Lower bounds from spin-reflection positivity for a C₁₀H₁₀ non-Kekulé diradical with one square in the Pariser–Parr–Pople model

The molecule is C₁₀H₁₀, with the SMILES [CH2]C(C=C)=CC1=CC([CH2])=C1. Its 10 carbons, numbered in that order, have one π orbital each, and the 10 bonds are 1–2–3–4, 5–6–7–8–9, 2–5, 6–10 and 8–10. The Hamiltonian is H = −t Σ hᵢⱼ + U Σ nᵢ↑nᵢ↓ + Σ Vᵢⱼ(nᵢ − 1)(nⱼ − 1), where hᵢⱼ = Σσ (c†ᵢσ cⱼσ + h.c.) hops along a bond. Here t = 2.4 eV and U = 11.26 eV. The geometry is idealized as flat, with bonds of 1.4 Å, regular rings, radial bonds from the rings and 120° angles in the chains; 5–2–3–4, 3–2–5–6 and 2–5–6–10 are trans. The last sum has each pair of atoms once. At r Å apart, Vᵢⱼ is Ohno's form U/√(1 + (Ur/14.4)²) rounded to 0.01 eV, which at the shortest distances gives 7.59 eV at 1.40 Å, 6.11 eV at 1.98 Å and 5.25 eV at 2.425 Å.

E(M) is the lowest energy of this finite lattice model with 10 π electrons and Sᶻ = M, that is, with total spin at least M. We certify these energies and the spin gap.

Bounds are rounded outwards (lower ones down, upper ones up), unless marked ≈. Differences and percentages come from the printed numbers, and errors marked < are rounded up.

Atoms 1, 3, 5, 7, 9 and 10 form one sublattice, against four in the other, and we start from half the difference, M = 1. Exchange particles and holes for the down spins, with a sign on one sublattice. A state becomes a 210×210 matrix W, indexed by the occupations a of six up electrons and b of six down holes. H acts as L(W) = TW + WT + D∘W, where T is the spinless hopping, ∘ multiplies entries, and D(a, b) = ½Σᵢⱼ Vᵢⱼ(aᵢ − bᵢ)(aⱼ − bⱼ) with Vᵢᵢ = 11.26 eV. Moving one electron from atom 1 to 2 costs D = 11.26 − 7.59 = 3.67 eV. The matrix V has no eigenvalue below 1.84 eV, so the cross term −a·Vb is minus a Gram matrix.

Replacing a Hermitian W by |W| can't raise that term and changes no other, so some lowest state has W₀ ⪰ 0 (Lieb). If W ≻ 0 and L(W) ⪰ eW, then E(1) tr(W₀W) = tr(W₀L(W)) ≥ e tr(W₀W). This matrix form of Barta's bound needs only 210×210 factorizations for 44,100 amplitudes. The Hückel levels are ±5.505, ±4.386, ±2.400, ±1.515 and 0 (twice) eV. W = 1 has L(W) = 2T, so the lowest six give e ≈ 2×(−13.806) = −27.612 eV. The best determinant found gives −18.57961 eV and a converged Lanczos vector −19.68624 eV. Errors below are measured from the latter, as shares of the correlation energy between the two, 1.10663 eV.

The matrix exp(−βT) is a projected spin-density-wave state, and multiplying its entries by exp(−gD), a Jastrow factor, keeps it positive (β and g are in 1/eV). With tr W² = 1 and δ = 10⁻⁷ added to the diagonal, the largest e and the Rayleigh quotient bracket E(1) (a dash is below −100):

β | g = 0 | g = 0.02 | g = 0.05 | g = 0.07 | g = 0.1
0.3 | [−29.2, −17.6] | [−22.0, −17.4] | [−21.3, −16.9] | [−21.5, −16.5] | [−22.0, −15.7]
0.5 | [–, −18.3] | [−63, −18.6] | [−22.7, −18.68] | [−20.48, −18.5] | [−21.0, −18.2]
0.7 | [–, −18.3] | [–, −18.73] | [−34, −19.09] | [−22.3, −19.15] | [−21.1, −19.02]
1.5 | [–, −17.9] | [–, −18.5] | [−58, −19.16] | [−42, −19.39] | [−31, −19.50]
3 | [–, −17.7] | [–, −18.3] | [−76, −19.05] | [−57, −19.31] | [−45, −19.47]
10 | [–, −17.7] | [–, −18.3] | [–, −19.03] | [–, −19.30] | [–, −19.46]

The best lower bound here, at β = 0.5 and g = 0.07, errs by 72%, and the best upper bound, at β = 1.5 and g = 0.1, by 17%. The latter state's own lower bound is worse than that of W = 1. Lanczos vectors grown from W = 1 needn't be positive, so δ is tuned for their lower bounds.

steps | least eigenvalue of W | δ | E(1) ≥ | error | E(1) ≤ | error
4 | −0.04 | 0.1 | −22.66 | 269% | −16.571 | 282%
8 | −0.01 | 0.1 | −21.18 | 135% | −19.192 | 45%
12 | −0.009 | 0.1 | −22.58 | 261% | −19.653 | 3.0%
16 | −6×10⁻⁴ | 0.01 | −21.46 | 160% | −19.6843 | 0.18%
24 | −8×10⁻⁵ | 0.001 | −20.18 | 45% | −19.68621 | 0.0027%
32 | −10⁻⁵ | 10⁻⁴ | −19.783 | 8.7% | −19.68624 | <0.0010%

After 96 Lanczos steps, W's eigenvalues begin 0.927, 0.206, 0.171, 0.157 and 0.117, and one of the 210 is below 10⁻⁷. With δ = 10⁻⁹ it proves −19.68625 ≤ E(1) ≤ −19.68624 eV, in 0.3 s. Other sectors go the same way.

M | size of W | free electrons | E(M) ≥ | E(M) ≤ | E(M) − E(M − 1)
0 | 252 | −27.612 | −19.6863 | −19.6862 | –
1 | 210 | −27.612 | −19.6863 | −19.6862 | [−0.0001, 0.0001]
2 | 120 | −24.582 | −17.3806 | −17.3805 | [2.3056, 2.3058]
3 | 45 | −19.782 | −14.0607 | −14.0606 | [3.3198, 3.3200]
4 | 10 | −11.010 | −7.7481 | −7.7480 | [6.3125, 6.3127]
5 | 1 | 0.000 | 0.0000 | 0.0000 | [7.7480, 7.7481]

So E(1) belongs to a triplet, no state lies more than 0.0001 eV below it, and the lowest state of higher spin is 2.3056 to 2.3058 eV above it, against 3.030 eV for free electrons.